A ladder of bounds on the lowest ¹Σ⁺ and ³Σ⁺ levels of FH⁸⁺ at R = 0.6 bohr

Two electrons move in the continuum around fixed nuclei: F and H are a distance R apart, where R = 0.6. In atomic units Ĥ = h₁ + h₂ + 1/r₁₂, with h = −∇²/2 − 9/r_F − 1/r_H. Energies omit the nuclear repulsion, 9/0.6 = 15. The point group is C∞v, of whose rotations about the z axis only multiples of 45° are used to sort the states. In each of the sectors ¹Σ⁺ (totally symmetric) and ³Σ⁺, the levels are E₀ ≤ E₁ ≤ …, with each multiplet counted once. Enclose E₀.

Bounds are rounded outwards (lower ones and ρ down, upper ones up). Percentage gaps come from the printed numbers.

The simplest bound unites the centres. With the hydrogen-like g_A = −∇²/2 − 10/r_A, h = (9/10)g_F + (1/10)g_H, so dropping the repulsion and filling each g's shells gives at least −100 for singlets (1s²) and −62.5 for triplets (1s 2s). The states of h below −4.5 are counted by the eigenvalues above 1 of its Birman–Schwinger kernel. Expanding that in 1300 Sturmians, with a bound on the rest, shows that eigenvalue number 15 is at most 0.855, so there are only 14: 6×σ + 3×π + δ. Gaussian orbitals |i⟩ approximate those, and 5×σ + 3×π + δ more allow for correlation. Bounds on their residuals prove h ≥ Σ eᵢ|i⟩⟨i| − 4.5(1 − P), where P projects on all 27. These are the main ones used below, with their radius about the centre of charge, their mean inverse distance from each kind of centre (which shows where they sit) and their e:

orbital | √⟨r²⟩ | ⟨1/r_F⟩ | ⟨1/r_H⟩ | e
1σ | 0.201 | 9.00 | 1.67 | −42.173
2σ | 0.590 | 2.31 | 2.61 | −12.555
3σ | 0.699 | 2.29 | 1.04 | −11.158
4σ | 1.1 | 1.20 | 1.49 | −5.855
5σ | 1.3 | 1.06 | 1.10 | −5.539
6σ | 1.5 | 1.04 | 0.63 | −5.121

¹Σ⁺ has 11·12/2 (σ⊗σ) + 6·7/2 (π⊗π) + 2·3/2 (δ⊗δ) = 90 configurations. ³Σ⁺ has 11·10/2 (σ⊗σ) + 6·5/2 (π⊗π) + 2·1/2 (δ⊗δ) = 71 configurations. Without repulsion a configuration has its bare energy, the sum of its e. A state with an electron outside P is only known to lie above −42.173 − 4.5 = −46.673, a ceiling on every bound from these orbitals. Bazley's projection restores part of the repulsion: by Cauchy–Schwarz, 1/r₁₂ is at least the operator that is (Q r₁₂ Q)⁻¹ on a set Q of configurations and 0 elsewhere, so that replacement lowers every level.

Alone in Q, a configuration is lifted by 1/⟨r₁₂⟩, which is less than its true ⟨1/r₁₂⟩, while the others stay at their bare energies. The lowest few are:

sector | configuration | bare | ⟨r₁₂⟩ | bare + 1/⟨r₁₂⟩ | ⟨1/r₁₂⟩
¹Σ⁺ | (1σ)² | −42.173 − 42.173 = −84.346 | 0.2431 | −80.23 | 5.63
¹Σ⁺ | 1σ 2σ | −42.173 − 12.555 = −54.728 | 0.5861 | −53.02 | 2.31
¹Σ⁺ | 1σ 3σ | −42.173 − 11.158 = −53.331 | 0.6351 | −51.76 | 2.21
¹Σ⁺ | 1σ 4σ | −42.173 − 5.855 = −48.028 | 1.063 | −47.09 | 1.21
¹Σ⁺ | 1σ 5σ | −42.173 − 5.539 = −47.712 | 1.283 | −46.93 | 1.04
³Σ⁺ | 1σ 2σ | −42.173 − 12.555 = −54.728 | 0.6110 | −53.09 | 1.95
³Σ⁺ | 1σ 3σ | −42.173 − 11.158 = −53.331 | 0.6521 | −51.80 | 1.83
³Σ⁺ | 1σ 4σ | −42.173 − 5.855 = −48.028 | 1.066 | −47.09 | 1.16
³Σ⁺ | 1σ 5σ | −42.173 − 5.539 = −47.712 | 1.286 | −46.93 | 0.973
³Σ⁺ | 1σ 6σ | −42.173 − 5.121 = −47.294 | 1.408 | −46.58 | 0.916

With Q made of all configurations of the lowest orbitals (5.9 s in all), each sector's first two levels are bounded as follows:

orbitals | size of Q in ¹Σ⁺ | E₀ ≥ | E₁ ≥ | size of Q in ³Σ⁺ | E₀ ≥ | E₁ ≥
1 | 1 | −80.233 | −54.728 | 0 | −54.728 | −53.331
2 | 3 | −80.180 | −53.331 | 1 | −53.331 | −53.092
4 | 4 | −80.170 | −53.331 | 1 | −53.331 | −53.092
5 | 7 | −80.092 | −52.987 | 3 | −53.086 | −51.778
8 | 13 | −80.087 | −52.957 | 7 | −53.061 | −51.774
14 | 28 | −80.052 | −52.906 | 18 | −53.023 | −51.718
19 | 56 | −79.881 | −52.767 | 42 | −52.932 | −51.616
27 | 90 | −79.265 | −52.615 | 71 | −52.860 | −51.552

For a normalized ψ of K symmetrized correlated Gaussians, λ = ⟨Ĥ⟩ is an upper bound and r = (Ĥ − λ)ψ is the residual. If λ < ρ ≤ E₁, then (Ĥ − E₀)(Ĥ − ρ) ≥ 0, which gives Temple's E₀ ≥ λ − ‖r‖²/(ρ − λ). Even with half its kinetic energy, h is certified to stay above −84. So with T the electrons' kinetic energy and any s > 0, Ĥ + c ≥ (T + s)/2 for c = 168 + s/2. Dividing the product by Ĥ + c discounts the residual's short wavelengths, and gives the weighted bound E₀ ≥ λ − μ(ρ + c)/(ρ − λ) for a certified μ ≥ 2⟨r|(T + s)⁻¹|r⟩. Both norms are rounded up far enough to cover the rounding of λ.

¹Σ⁺ has ρ = −52.62, s = 50 and c = 193:

K | λ | ‖r‖² | μ | Temple's bound | weighted bound | seconds
2 | −77.161 | 3310 | 3.66 | −212.1 | −98.098 | 0.04
4 | −78.467 | 2250 | 0.925 | −165.6 | −83.491 | 0.08
8 | −78.841 | 736 | 0.0731 | −107.0 | −79.233 | 0.2
16 | −78.8686 | 315 | 0.00642 | −90.9 | −78.9030 | 0.3
32 | −78.87144 | 110 | 0.000486 | −83.07 | −78.87404 | 0.8
64 | −78.871635 | 43.0 | 2.27×10⁻⁵ | −80.51 | −78.871757 | 2.0
128 | −78.8716420 | 31.8 | 2.98×10⁻⁶ | −80.09 | −78.8716580 | 6.3

In the last row ρ − λ = 26.2516420, so the weighted bound subtracts 2.98×10⁻⁶·140.38/26.2516420 ≤ 0.0000160.

³Σ⁺ has ρ = −51.56, s = 50 and c = 193:

K | λ | ‖r‖² | μ | Temple's bound | weighted bound | seconds
4 | −52.171 | 950 | 0.342 | −1607.0 | −131.341 | 0.08
8 | −52.628 | 917 | 0.308 | −911.3 | −93.418 | 0.1
16 | −52.798 | 536 | 0.0731 | −485.8 | −61.150 | 0.3
32 | −52.835 | 247 | 0.00961 | −246.6 | −53.902 | 0.7
64 | −52.8396 | 77.7 | 0.000655 | −113.6 | −52.9121 | 1.9
128 | −52.83990 | 36.5 | 6.10×10⁻⁵ | −81.4 | −52.84665 | 6.1
256 | −52.83992 | 28.4 | 2.04×10⁻⁵ | −75.1 | −52.84218 | 20

In the last row ρ − λ = 1.27992, so the weighted bound subtracts 2.04×10⁻⁵·141.44/1.27992 ≤ 0.00226.

Here are the lower bounds together. In brackets is each one's gap to the best upper bound, relative to the ionization energy (the ion's ground energy, from a separate trial function, less this level's upper bound: −42.169 + 78.871 = 36.702 for ¹Σ⁺, −42.169 + 52.839 = 10.670 for ³Σ⁺).

method | ¹Σ⁺ | ³Σ⁺
united centres | −100 (58%) | −62.5 (91%)
bare | −84.346 (15%) | −54.728 (18%)
Bazley, one configuration | −80.233 (3.7%) | −53.331 (4.6%)
Bazley, 27 orbitals | −79.265 (1.1%) | −52.860 (0.19%)
Temple | −80.09 (3.3%) | −75.1 (209%)
weighted | −78.8716580 (0.000044%) | −52.84218 (0.021%)
E₀ ∈ | [−78.8716580, −78.8716420] | [−52.84218, −52.83992]

³Σ⁺ − ¹Σ⁺ is in [26.0294620, 26.0317380], and the first row whose bound on ³Σ⁺ proves that order is "united centres". Adding 15 for the centres puts ¹Σ⁺ above −63.872, at least 11.600 above separated ground-state F⁷⁺ + H⁺ (at most −(9 − 5/16)² ≤ −75.472, by a screened 1s² trial function). Adding 15 for the centres puts ³Σ⁺ above −37.843, at least 3.157 above separated ground-state F⁸⁺ + H (−81/2 − 1/2 = −41). The lowest triplet is ³Σ⁺, as the same methods give ³Π ≥ −51.701 and at least −46.673 in every other sector. The last trial functions have these means, which are not bounds (Σ runs over the electrons, and equivalent centres are averaged):

state | kinetic energy | r₁₂ | 1/r₁₂ | Σ1/r_F | Σ1/r_H
¹Σ⁺ | 75.516 | 0.256 | 5.312 | 17.372 | 3.348
³Σ⁺ | 49.744 | 0.656 | 1.815 | 11.129 | 4.237